Weighted clusters for a compass-type model on the J₁–J₂ body-centred cubic lattice, K = (1, 1)

Spins 1/2 with Pauli matrices σ = (X, Y, Z) sit on the infinite J₁–J₂ body-centred cubic lattice. Its 3D cell has two sites (A1, A2), and A2(−1,0,0) is A2 shifted by (−1,0,0) cells. Each cell's 14 bonds form two symmetry classes:
class 1, K₁ = 1: x-bonds A1–A2, A1–A2(−1,0,0), A1–A2(0,−1,0), A1–A2(0,0,1), A1–A2(−1,−1,0), A1–A2(−1,0,1), A1–A2(0,−1,1), A1–A2(−1,−1,1) (first neighbours, making a connected net)
class 2, K₂ = 1: y-bonds A1–A1(1,0,0), A1–A1(0,1,0), A1–A1(0,0,1); z-bonds A2–A2(1,0,0), A2–A2(0,1,0), A2–A2(0,0,1) (second neighbours, making separate nets)
H = Σ K σᵞᵢσᵞⱼ counts each bond once. Here γ is the bond's own axis. Bound the ground-state energy per site, e.

Bounds are rounded outwards (lower ones down, upper ones up). Unless stated otherwise, gaps and percentages come from the printed numbers.

Let k₁, k₂ be the means of ⟨σᵞσᵞ⟩ over each class. Then e = 4k₁ + 3k₂. A symmetry that permutes the bonds' axes permutes X, Y and Z with them, by a rotation that includes time reversal if the permutation is odd. A site's half of its bonds splits by axis into anticommuting sums, with norms (4, 3) at A1. Their squares add, so e ≥ −√(4² + 3²) ≥ −5.0000.

Any state bounds e from above. These repeat a unit along the given cell vectors, perhaps with commuting or disjoint gates on top, so that interval arithmetic can evaluate them on the infinite lattice.
optimized unit | repeated by | e ≤
two unentangled spins | (1,0,0) (0,1,0) (0,0,1) | −4 + 10⁻⁶
two spins with 14 commuting gates exp(−iθSᶻSᶻ), one a bond, in local axes | (1,0,0) (0,1,0) (0,0,1) | −4.0928
one 16-site cluster | (2,0,0) (0,2,0) (0,0,2) | −4.0476
one 16-site cluster joined by four 4-site gates | (2,0,0) (0,2,0) (0,0,2) | −4.0632

For Anderson's cluster bound, spread one cell's total couplings, 8 for k₁ and 6 for k₂, over the matching terms in a cluster, to make an operator W. Averaged over its symmetry copies, ⟨W⟩ = 2e in the ground state, so e ≥ λ/2 for its lowest eigenvalue λ. The weights can be tuned, and other terms added with weights that cancel over equivalent places, since neither changes that average. These are six of 49 clusters tried with tuned weights, each the best trade-off of bound and simplicity in its size range, except IV, picked as a weaker contrast:
I, a triangle with two of its 25 neighbours: A1, A2, A1(1,0,0), A2(1,0,0), A2(−1,0,0)
II, a tetrahedron with three of its 28 neighbours: A1, A2, A1(1,0,0), A2(0,0,1), A2(0,−1,0), A1(0,1,0), A1(1,1,0)
III, a class-2 square with five of its 34 neighbours: A1, A1(1,0,0), A1(1,1,0), A1(0,1,0), A2, A2(1,0,0), A2(−1,0,0), A2(0,1,0), A2(0,−1,0)
IV, A1 with eight of its 14 neighbours: A1, A2, A2(−1,0,0), A2(0,−1,0), A2(0,0,1), A2(−1,−1,0), A2(−1,0,1), A2(0,−1,1), A2(−1,−1,1)
V, a triangle with eight of its 25 neighbours: A1, A2, A1(1,0,0), A2(0,−1,0), A2(0,0,1), A2(1,0,0), A2(−1,0,0), A1(0,1,0), A1(0,0,−1), A1(1,1,0), A1(1,0,−1)
VI, a class-2 square with ten of its 34 neighbours: A1, A1(1,0,0), A1(1,1,0), A1(0,1,0), A2, A2(0,0,1), A2(1,0,0), A2(−1,0,0), A2(0,1,0), A2(0,−1,0), A1(0,0,−1), A1(1,0,−1), A1(0,1,−1), A1(1,1,−1)

The table has certified lower bounds on e, with the number of free weights in brackets. The gap is from a row's best bound to the best trial state's energy, relative to that energy's magnitude, 4.0928.
cluster | sites | bonds by class | equal weights | tuned weights | added pair terms | added four-site terms | gap | seconds
I | 5 | 4+3 | −4.5523 | −4.5487 (2) | −4.4204 (8) | −4.4130 (16) | 7.8% | 0.1
II | 7 | 10+6 | −4.3971 | −4.3539 (8) | −4.3474 (29) | not run | 6.2% | 0.5
III | 9 | 12+8 | −4.3150 | −4.2631 (2) | −4.2149 (11) | −4.2089 (88) | 2.8% | 3
IV | 9 | 8+12 | −4.4962 | none free | −4.4962 (1) | none free | 9.9% | 0.3
V | 11 | 20+11 | −4.2983 | −4.2168 (9) | −4.1896 (44) | not run | 2.4% | 6
VI | 14 | 28+17 | −4.2687 | −4.1864 (8) | −4.1577 (44) | not run | 1.6% | 20
On VI, tuned weights close 47% of the gap from −4.2687 and added pair terms 16%. The 7 sites of II beat the 9 of IV by 0.1488.

Number the sites of V from 1 to 11. Each row's terms share its weight evenly.
for | terms | equal weight | mean in a ground state of that W | tuned weight
k₁ | 1–2, 2–3 | 0.8 | −0.876 | 3.4
k₁ | 1–4, 1–5, 3–4, 3–5 | 1.6 | −0.910 | 1.7
k₁ | 1–7, 3–6 | 0.8 | −0.908 | 1.5
k₁ | 2–8, 2–9, 2–10, 2–11 | 1.6 | −0.888 | 2.8
k₁ | 4–9, 4–11, 5–8, 5–10 | 1.6 | −0.924 | −0.8
k₁ | 6–10, 6–11, 7–8, 7–9 | 1.6 | −0.921 | −0.6
k₂ | 1–3 | 6/11 | −0.239 | 0.9
k₂ | 1–8, 1–9, 3–10, 3–11 | 24/11 | −0.245 | 1.9
k₂ | 2–4, 2–5 | 12/11 | −0.167 | 1.5
k₂ | 2–6, 2–7 | 12/11 | −0.184 | 1.5
k₂ | 8–10, 9–11 | 12/11 | −0.270 | 0.2
Equal weights let k₂ be −0.270 on 8–10 but −0.167 on the equivalent 2–4. Tuning gives these two terms the weights 0.10 and 0.75, and both means become −0.181 in a mixture of the tuned W's lowest states. With these rounded weights, interval Cholesky factorization proves W ≥ −8.4347, so e ≥ −4.2174. The table's −4.2168 comes from a separate certificate, with the weights tuned to seven decimals.

That optimum still tells apart operators that the lattice makes equivalent. Added terms equalize the sets (a), (b) and (c) in turn, each the best of up to four tried, using eleven of the 35 further free weights.
set | added terms | mean just before its turn | weight
(a) | Z₁Z₁₀, Z₁Z₁₁, Z₃Z₈, Z₃Z₉ | −0.022 | 0.83
(a) | Y₄Y₅ | −0.106 | −0.26
(a) | Y₄Y₆, Y₅Y₆, Y₄Y₇, Y₅Y₇ | −0.112 | −0.55
(a) | Z₈Z₉, Z₁₀Z₁₁ | −0.102 | −0.02
(b) | X₁X₃ | 0.937 | 0.68
(b) | X₁X₈, X₃X₁₀, X₁X₉, X₃X₁₁ | 0.941 | 0.3
(b) | X₂X₅, X₂X₄ | 0.934 | −1.79
(b) | X₂X₆, X₂X₇ | 0.931 | −0.29
(b) | X₈X₁₀, X₉X₁₁ | 0.946 | 1.1
(c) | Z₁Z₃ | 0.109 | −0.84
(c) | Z₁Z₈, Z₃Z₁₀, Z₁Z₉, Z₃Z₁₁ | 0.109 | −0.32
(c) | Y₂Y₅, Y₂Y₄ | 0.116 | 2
(c) | Y₂Y₆, Y₂Y₇ | 0.111 | −0.68
(c) | Z₈Z₁₀, Z₉Z₁₁ | 0.108 | −0.16
The eleven earlier weights are now 3.38, 1.23, 0.59, 4.42, −1.35, −0.27, −0.2, 0.97, 3.87, 1.2, 0.16. With this rounding, W ≥ −8.3854, so e ≥ −4.1927, a gain of 0.0247. With unrounded weights, the three steps bring 64%, 19% and 17% of the gain. The table's −4.1896 comes from a separate certificate, with all 44 free weights tuned to seven decimals.

The best lower bound is the table's entry for VI with added pair terms, whose certificate isn't printed. So −4.1577 ≤ e ≤ −4.0928, which is 0.0928 to 0.1577 below the unentangled state's −4.
uncertified mean | optimum of cluster VI | best trial state | difference × coefficient in e
k₁ | −0.9395 | −0.9772 | −0.1508
k₂ | −0.1333 | −0.0613 | 0.2160
The last column adds up to 0.0652, which differs from cluster VI's gap of 0.0649 owing to rounding.

Retuning cluster V, without added terms, at other values of K₂ gives these bounds, beside its uncertified means:
K₂ | e ≥ | k₁ | k₂
0.25 | −4.0107 | −1.00 | −0.03
0.5 | −4.0453 | −0.99 | −0.06
0.75 | −4.1100 | −0.97 | −0.11
1.25 | −4.4042 | −0.77 | −0.35
1.5 | −4.8210 | −0.34 | −0.77
2 | −6.1771 | −0.11 | −0.96
Used as a trial state at another K₂, the original ground state has energy e + (3k₂)(K₂ − 1), which can't be below that row's bound. Since e ≤ −4.0928, K₂ = 1.25 gives k₂ ≥ (−4.4042 + 4.0928)/0.75 ≥ −0.416 and K₂ = 0.25 gives k₂ ≤ (−4.0107 + 4.0928)/(−2.25) ≤ −0.036.